Stability against breakup of charges (−1, −1, +2, +2, −2) of masses (5, 3, 1.5, 1, 1) in a plane

Five point charges move in a continuous plane, with H = Σ pᵢ²/2mᵢ + Σᵢ<ⱼ qᵢqⱼ/rᵢⱼ and ħ = 1. Particles 1 to 5 have charges −1, −1, +2, +2, −2 and masses 5, 3, 1.5, 1, 1. E is the bottom of the spectrum, at zero total momentum. Labels such as 13 name groups of particles. Is there a bound state, and by how much?

All bounds are rounded outwards (lower ones down, upper ones up), with T rounded up. Percentages come from the printed numbers and, except the first trial function's, are rounded down.

By the HVZ theorem the continuum starts at the lowest breakup into two fragments. A trial energy proves binding only against lower bounds on those. A fragment with no attraction counts as 0, and a pair with attraction −g/r and ν = 1/mᵢ + 1/mⱼ has −2g²/ν. Triples are bounded below by a verified local energy (Barta) or by their pairs, and quadruples by a splitting into triples. Upper bounds come from Gaussians or from their own breakups. Rounded outwards:
13: g = 2, ν = 13/15, energy [−9.231, −9.230]
14: g = 2, ν = 1.2, energy [−6.667, −6.666]
23: g = 2, ν = 1, energy −8
24: g = 2, ν = 4/3, energy −6
35: g = 4, ν = 5/3, energy −19.2
45: g = 4, ν = 2, energy −16
123: [−13.583, −13.518], at least 46% below its pair 13
124: [−10.212, −10.145], at least 52% below its pair 14
134: [−9.249, −9.230], not shown to be below its pair 13
135: [−19.911, −19.768], at least 2.9% below its pair 35
145: [−16.365, −16.262], at least 1.6% below its pair 45
234: [−8.014, −8.000], not shown to be below its pair 23
235: [−19.543, −19.417], at least 1.1% below its pair 35
245: [−16.215, −16.114], at least 0.71% below its pair 45
345: [−20.300, −20.148], at least 4.9% below its pair 35
1234: [−18.922, −15.230]
1235: [−20.888, −19.768]
1245: [−17.146, −16.262]
1345: [−33.408, −28.565]
2345: [−31.838, −27.509]

The breakups are:
fragments | their charges | energy
123 + 45 | 0, 0 | [−29.583, −29.518]
124 + 35 | 0, 0 | [−29.412, −29.345]
1345 + 2 | +1, −1 | [−33.408, −28.565]
2345 + 1 | +1, −1 | [−31.838, −27.509]
235 + 14 | −1, +1 | [−26.210, −26.083]
135 + 24 | −1, +1 | [−25.911, −25.768]
245 + 13 | −1, +1 | [−25.446, −25.344]
145 + 23 | −1, +1 | [−24.365, −24.262]
345 + 12 | +2, −2 | [−20.300, −20.148]
1235 + 4 | −2, +2 | [−20.888, −19.768]
1245 + 3 | −2, +2 | [−17.146, −16.262]
1234 + 5 | +2, −2 | [−18.922, −15.230]
134 + 25 | +3, −3 | [−9.249, −9.230]
234 + 15 | +3, −3 | [−8.014, −8.000]
125 + 34 | −4, +4 | 0
The threshold is in [−33.408, −29.518]. If the lowest breakup has oppositely charged fragments, their 1/r tail binds them. So it's enough to get below the breakups whose fragments aren't oppositely charged, which lie at or above −29.583 (123 + 45).

A first trial function is exp(−Σ aᵢⱼrᵢⱼ²), with a₁₃ = 0.056, a₁₄ = 3.4, a₂₃ = 0.042, a₂₄ = 1.9, a₃₅ = 9.0, a₄₅ = 0.042 and the rest zero. Its kinetic energy is Σaν ≈ (0.056 × 13/15 + 3.4 × 1.2 + 0.042 × 1 + 1.9 × 4/3 + 9.0 × 5/3 + 0.042 × 2) ≈ 21.8. Each ⟨1/r⟩ is √(2π/Ω), where Ω is the pair's resistance in a network of conductances aᵢⱼ: Ω₁₂ = 0.8045, Ω₁₃ = 7.303, Ω₁₄ = 0.2913, Ω₁₅ = 7.348, Ω₂₃ = 7.452, Ω₂₄ = 0.5183, Ω₂₅ = 7.497, Ω₃₄ = 7.247, Ω₃₅ = 0.1108, Ω₄₅ = 7.290. The potential energy is 2.795 − 2 × 0.9276 − 2 × 4.644 + 2 × 0.9247 − 2 × 0.9182 − 2 × 3.482 + 2 × 0.9155 + 4 × 0.9311 − 4 × 7.530 − 4 × 0.9284 ≈ −43.6. The total, about −21.8, is 35% short of −33.408.

Sums of such Gaussians, with every aᵢⱼ locally optimized as a random search adds terms, under a growing cap on their widths, give in ball arithmetic the upper bounds U. Margins are relative, and rounded down.
Gaussians | U | margin below −33.408 | below −29.518 (no proof) | seconds
1 | −22.4 | −33.0% | −24.2% | 0.05
4 | −27.4 | −18.0% | −7.18% | 0.4
12 | −30.2 | −9.61% | 2.31% | 1.1
35 | −32.485 | −2.77% | 10.0% | 1.8
100 | −32.955 | −1.36% | 11.6% | 5.0
300 | −33.066 | −1.03% | 12.0% | 25

U first passes −29.583 with 12 Gaussians, so the system is bound. But U doesn't get below −33.408, so no least binding energy is proved. A separate splitting of H into triples gives E ≥ −45.17, so the binding energy is at most 15.7.

In the last trial state (⟨1/r⟩ is rounded so as to raise the energy, and ⟨r⟩ is uncertified):
pairs | qᵢqⱼ | ⟨1/r⟩ | ⟨r⟩ | ⟨r⟩ of the pair alone
12 | +1 | 4.1815 | 0.367 | –
13 | −2 | 6.8969 | 0.294 | 0.217
14 | −2 | 5.5233 | 0.342 | 0.300
15 | +2 | 4.1084 | 0.380 | –
23 | −2 | 5.8308 | 0.339 | 0.250
24 | −2 | 5.0594 | 0.372 | 0.333
25 | +2 | 3.7460 | 0.416 | –
34 | +4 | 3.7447 | 0.400 | –
35 | −4 | 7.2945 | 0.291 | 0.208
45 | −4 | 6.3005 | 0.322 | 0.250
Its potential energy is thus V ≤ −66.131, and its kinetic energy is found to be T ≤ 9.2202/m₁ + 6.5685/m₂ + 14.023/m₃ + 8.8257/m₄ + 10.860/m₅. For other masses the same state, best dilated, gives E ≤ −V²/(4T). That proves binding if it's below each breakup whose fragments don't have opposite charges, since a 1/r tail binds any that do. For a fragment of three or more, lighter particles keep the lower bound, and ones f times as heavy at worst multiply it by f. For example:
change | T | E ≤ | those breakups ≥ | verdict
m₁ × 0.8 | 33.529 | −32.60 | −29.59 (123 + 45) | bound
m₁ × 1.25 | 32.700 | −33.43 | −32.98 (123 + 45) | bound
m₂ × 0.8 | 33.616 | −32.52 | −29.59 (123 + 45) | bound
m₂ × 1.25 | 32.631 | −33.50 | −32.98 (123 + 45) | bound
m₃ × 0.8 | 35.406 | −30.87 | −29.59 (123 + 45) | bound
m₃ × 1.25 | 31.199 | −35.04 | −32.98 (123 + 45) | bound
m₄ × 0.8 | 35.275 | −30.99 | −29.42 (124 + 35) | bound
m₄ × 1.25 | 31.303 | −34.92 | −31.97 (124 + 35) | bound
m₅ × 0.8 | 35.783 | −30.55 | −27.81 (123 + 45) | bound
m₅ × 1.25 | 30.896 | −35.38 | −32.04 (124 + 35) | bound